Particular solutions in a convex pentagon

The vertices are A(0, 0), B(5, 0), C(7, 2), D(4, 4) and E(1, 2), anticlockwise. Enclose the lowest eigenvalues of the continuum −∇² with hard walls.

Bounds are rounded outwards (lower ones down, upper ones up), and the relative error ε is rounded up.

In polar coordinates about a corner, with θ = 0 on the next side and continuous across the polygon, write [ν] = J_ν(1.14r) sin νθ. If ν is a multiple of 180°/angle, this vanishes on both adjacent sides. The sum u of the terms below solves −∇²u = 1.14²u exactly, and is fitted to be small on the walls. Every fit starts from an accurate finite-element estimate of the level.

corner | angle | terms | r, θ at (4, 2) | value there
A | 63.43° | none | 4.472, 26.6° | 0
B | 135° | 1.64[4/3] − 0.22[8/3] − 0.86[4] | 2.236, 71.6° | 0.937
C | 78.69° | −1.67[2.287] + 0.1[4.575] | 3.000, 33.7° | −0.758
D | 112.62° | 2.08[1.598] − 0.09[3.197] | 2.000, 56.3° | 1.046
E | 150.26° | 0.02[1.198] + 0.02[2.396] − 1.04[3.594] − 0.75[4.792] | 3.000, 116.6° | −0.218

side | u at its midpoint, corner by corner | proved bound on its size along the side
AB | 0.0090 − 0.1851 + 0.1718 = −0.0043 | 0.0086
BC | 0.267 − 0.272 = −0.005 | 0.021
CD | 0.170 − 0.169 = 0.001 | 0.023
DE | 0.0702 − 0.0657 = 0.0045 | 0.017
EA | −0.372 + 0.466 − 0.093 = 0.001 | 0.022

On the disc of radius 1.65 about (4, 2), the angular mean of u is 1.007 J₀(1.14r), whose square integrates to 1.007²π×1.65²(J₀² + J₁²), with J₀ = 0.293 and J₁ = 0.582 at the rim. So ‖u‖ ≥ 1.91. Then ε = (wall maximum)√area/‖u‖ ≤ 0.023√17/1.91 ≤ 0.050, and Moler–Payne puts a level between 1.14²/(1 ± ε), in [1.23, 1.37]. It is λ₁, since finite elements prove λ₂ ≥ 2.51. Longer sums, with the wavenumber refitted, give:

terms | relative error ε | lower | upper | time
16 | 0.037 | 1.249 | 1.346 | 0.1 s
24 | 0.0017 | 1.2957 | 1.3002 | 0.2 s
32 | 0.00011 | 1.29778 | 1.29807 | 0.2 s
40 | 1.0×10⁻⁵ | 1.297909 | 1.297936 | 0.3 s
48 | 1.9×10⁻⁷ | 1.29792252 | 1.29792302 | 0.3 s

With one corner left out and all 32 terms placed at the others, ε is 0.024 without B (ν = 4/3), 0.015 without E (ν = 1.198), 0.0094 without D (ν = 1.598), 0.00066 without C (ν = 2.287) and 0.00015 without A (ν = 2.838).

Higher levels are enclosed in the same way, and numbered by finite-element bounds on their neighbours.

level | the one before ≤ | the next ≥ | ε, 48 terms | enclosure
2 | 1.30 | 3.76 | 1.5×10⁻⁶ | 2.5330942 to 2.5331019
3 | 2.54 | 4.13 | 6.0×10⁻⁷ | 3.8070280 to 3.8070327
4 | 3.81 | 5.72 | 4.3×10⁻⁶ | 4.184934 to 4.184971